Effective mass along ∇x from the ground state's density, in a square lattice with plane group p4mm

In the infinite continuum, H = −∇² + (∇²√ρ)/√ρ has ground state √ρ, where

ρ = 1 − 0.3 C₁ + 0.2 C₂
C₁ = cos x cos y
C₂ = cos 3x + cos 3y

For small k along ∇x the lowest band is φ|k|². Bound φ = m/m*, which is also a mean-field condensate's superfluid fraction at this density.

Bounds are rounded outwards (lower ones down, upper ones up). Percentages come from the printed numbers.

For periodic u, the state √ρ exp(iκ(x + u)) has energy κ²J, where J = ⟨ρ|∇(x + u)|²⟩ is a mean over the cell. The best u is exact to order κ², so φ = min J. Subdivision and a term-by-term estimate prove 0.3 ≤ ρ ≤ 1.57, so φ ≥ 0.3. By Cauchy–Schwarz, any conserved current also gives a lower bound. A uniform one gives φ ≥ 1/⟨1/ρ⟩ ≥ 0.92, and straight streamlines (Leggett) the mean of each line's harmonic mean, φ ≥ 0.95. At fixed x, ρ averages to 1 + 0.2 cos 3x, so the best u(x) gives the harmonic mean of that, φ ≤ 0.980.

Any u has a residual r = ∇·ρ∇(x + u), and correcting it would lower J by exactly ⟨r (−∇·ρ∇)⁻¹ r⟩. Replacing ρ there by its extremes puts the minimum between J − R/0.3 and J − R/1.57, where R = ⟨r (−∇²)⁻¹ r⟩. These ten waves are needed, with −∇²f = tf:

wave | t | mean square
f₁ = sin x cos y | 2 | 1/4
f₂ = sin 3x | 9 | 1/2
f₃ = sin 2x | 4 | 1/2
f₄ = sin 2x cos y | 5 | 1/4
f₅ = sin x cos 2y | 5 | 1/4
f₆ = sin 2x cos 2y | 8 | 1/4
f₇ = sin 4x cos y | 17 | 1/4
f₈ = sin x cos 4y | 17 | 1/4
f₉ = sin 3x cos 3y | 18 | 1/4
f₁₀ = sin 6x | 36 | 1/2

∇x·∇C₁ = −f₁ and ∇x·∇C₂ = −3 f₂. So u = 0 has r = 0.3 f₁ − 0.6 f₂ and R = 0.3²×(1/4)/2 + 0.6²×(1/2)/9 ≈ 0.03125, giving 0.895 ≤ φ ≤ 0.981, which gains nothing from below. Next vary u in f₁ and f₂.

−∇·(C₁∇f₁) = (1/2) f₃ + f₆
−∇·(C₂∇f₁) = (1/2) f₄ − (1/2) f₅ + (5/2) f₇ + (5/2) f₈
−∇·(C₁∇f₂) = 3 f₄ + 6 f₇
−∇·(C₂∇f₂) = 9 f₉ + 9 f₁₀

With coefficients c₁ and c₂, J = 1 − 0.15 c₁ + 0.6 c₂ + 0.5 c₁² + 4.5 c₂². Near its minimum, u = 0.15 f₁ − 0.07 f₂ has J ≈ 0.96880 and
r = 0.03 f₂ + 0.0225 f₃ − 0.078 f₄ + 0.015 f₅ + 0.045 f₆ − 0.201 f₇ − 0.075 f₈ + 0.126 f₉ + 0.126 f₁₀.
Then R ≈ 0.00161 (its largest parts being 37% from f₇, 19% from f₄ and 14% from f₁₀), so 0.9634 ≤ φ ≤ 0.9678. The best u has the symmetry of ∇x·∇ρ, and all such waves up to a cutoff give:

symmetrized waves in u | J ≤ | φ ≥ | φ ≤ | width/(1 − φ) | time
7 with t ≤ 9 | 0.9684 | 0.9646 | 0.9677 | 9.4% | 0.8 ms
17 with t ≤ 20 | 0.96738 | 0.96646 | 0.96721 | 2.3% | 0.8 ms
40 with t ≤ 50 | 0.967054 | 0.967024 | 0.967048 | 0.073% | 1 ms
89 with t ≤ 113 | 0.96704183 | 0.96704076 | 0.96704163 | 0.0026% | 2 ms

So 1.03408164 ≤ m*/m ≤ 1.03408258. Second order in ρ − 1 gives 1 − 0.03125, which is provably too high, by about 5.2% of 1 − φ.

Changing the modulation gives:

ρ | second order | certified φ
1 − 0.15 C₁ + 0.1 C₂ | 0.9922 | [0.9920, 0.9921]
1 + 0.2 C₂ | 0.9800 | [0.9795, 0.9796]
1 − 0.3 C₁ | 0.9888 | [0.9886, 0.9887]